18 + 12 unequal charges on the sphere S² with the Coulomb repulsion 1/r

30 classical particles lie on the unit sphere in ℝ³: 18 of kind A with charge q = 1 and 12 of kind B with charge q = 3. A pair at chord distance r has the energy qq′ times 1/r. Enclose the lowest total energy E₀.

Bounds are rounded outwards (lower ones down, upper ones up). Unless stated otherwise, gaps come from the printed bounds, and shares of the gap are rounded so that they add up.

With t = x·y = 1 − r²/2, two unit charges have f(t) = 1/(2 − 2t)^(1/2). The zonal polynomials of S² are P₁ = t, P₂ = (3t² − 1)/2, P₃ = (5t³ − 3t)/2, P₄ = (35t⁴ − 30t² + 3)/8, … By the addition theorem, Σ_ij z_i z_j P_k(t_ij) ≥ 0 for any weights z.

First take z = q. Then any h = Σ c_k P_k ≤ f with c₁, c₂, … ≥ 0 gives E₀ ≥ [2916c₀ − 126h(1)]/2, as Σq = 54 and Σq² = 126. That is the Delsarte–Yudin problem for M = 162/7 ≈ 23.143 equal particles. If their low multipoles vanished, a particle's partners would have Σ t^j = M⟨t^j⟩ − 1, with the uniform average ⟨t^j⟩, that is −1, 6.7143, −1, 3.6286, −1, 2.3061, … The best h of degree m touches f at the nodes t of their Gauss or Radau rule, with weights w, and proves 63 Σ w f. The table skips some m, and uses the unrounded t and w.
m | t (w) | f(t) | lower bound
1 | −0.045 (22.14) | 0.6917 | 964
2 | −1 (5.5), 10/37 (16.64) | 0.5000, 0.8278 | 1041.1
3 | −0.601 (10.93), 0.497 (11.21) | 0.5588, 0.9966 | 1088.8
4 | −1 (2.4), −0.336 (11.12), 0.596 (8.62) | 0.5000, 0.6118, 1.112 | 1108.2
5 | −0.794 (5.89), −0.081 (9.55), 0.662 (6.71) | 0.5280, 0.6802, 1.217 | 1119.2
7 | −0.898 (3.01), −0.486 (6.27), 0.123 (7.37), 0.700 (5.49) | 0.5133, 0.5800, 0.7552, 1.292 | 1123.96

A single h touches f at the same t for all pairs, whatever their charges. Instead give pairs of the kinds a and b their own h_ab = c_ab + Σ G_k[a, b] P_k ≤ f. If the matrices G_k are positive semidefinite, each multipole term T_k = ½ Σ_ij q_i q_j G_k[a_i, a_j] P_k(t_ij) is nonnegative, and E is a constant plus Σ_pairs qq′(f − h_ab) + Σ T_k. A certificate of degree 4, checked in interval arithmetic, is
h_AA = 0.85239 + 0.6242 P₁ + 0.4085 P₂ + 0.2498 P₃ + 0.1131 P₄
h_AB = 0.84949 + 0.5909 P₁ + 0.3638 P₂ + 0.1965 P₃ + 0.0741 P₄
h_BB = 0.84249 + 0.5594 P₁ + 0.324 P₂ + 0.1558 P₃ + 0.0487 P₄
The G_k pass an exact positivity test, with determinants 1.5×10⁻⁵, 3.6×10⁻⁶, 0.00031, 1.7×10⁻⁵. The constant is qq′c_ab for each pair, less ½q² Σ_k G_k[a, a] for each particle:
E₀ ≥ 153 × 0.85239 + 648 × 0.84949 + 594 × 0.84249 − 9 × 1.3956 − 54 × 1.0879 = 1110.01725.

Semidefinite programs give the best certificates. The middle columns are the dual optimum's nearest shell with at least 0.05 partners, as t (partners), and are uncertified.
degree | A around A | A around B | B around B | lower bound | seconds
1 | 0.006 (17) | −0.032 (18) | −0.072 (11) | 965 | 0.04
2 | 0.34 (13.57) | 0.288 (13.08) | 0.231 (8.45) | 1041.7 | 0.08
4 | 0.691 (8.41) | 0.617 (5.82) | 0.535 (4.91) | 1110.1 | 0.2
6 | 0.812 (5.13) | 0.717 (3.8) | 0.605 (3.78) | 1127.11 | 0.2
9 | 0.859 (1.9) | 0.749 (4.84) | 0.594 (2.78) | 1130.585 | 0.2
15 | 0.854 (1.39) | 0.757 (5.05) | 0.625 (1.81) | 1131.193 | 0.5
24 | 0.853 (1.38) | 0.757 (5.06) | 0.625 (1.8) | 1131.197 | 0.9

The best of 800 numerical descents (point group C2) has its nearest pairs in these ranges (up to four in a row).
pairs | t (partners) | energy of all such pairs
A around A | 0.88 to 0.84 (2.33), 0.57 to 0.47 (2.67), 0.36 (0.11), 0.28 to 0.17 (1.78) | 132.565
A around B | 0.78 to 0.7 (4), 0.45 to −0.21 (7.67), −0.34 to −0.52 (2.67), −0.63 to −0.69 (1) | 544.112
B around B | 0.65 to 0.61 (2.5), 0.26 to 0.15 (2.5), −0.003 to −0.02 (0.67), −0.23 (0.33) | 454.881
So 1131.197 ≤ E₀ ≤ 1131.558. Relative to the correlation energy (the 263.4 saved over random positions), the gap is 2.9% with a single h of degree 7, and with matrices 63% at degree 1, 34% at 2, 8.1% at 4, 1.7% at 6, 0.37% at 9, 0.14% at 15 and 0.14% at 24.

From unrounded values, the last gap comes from f − h on AB pairs (17%), T₂ (15%), T₃ (12%), f − h on AA pairs (10%) and other terms, each no larger (46% in all). In the degree-24 certificate, the top eigenvectors of G₁, G₂, …, times the charges, weight a B 2.72, 2.46, 2.15, 1.78, 1.37, 0.91, 0.41, −0.15 times as much as an A, against the charge ratio 3.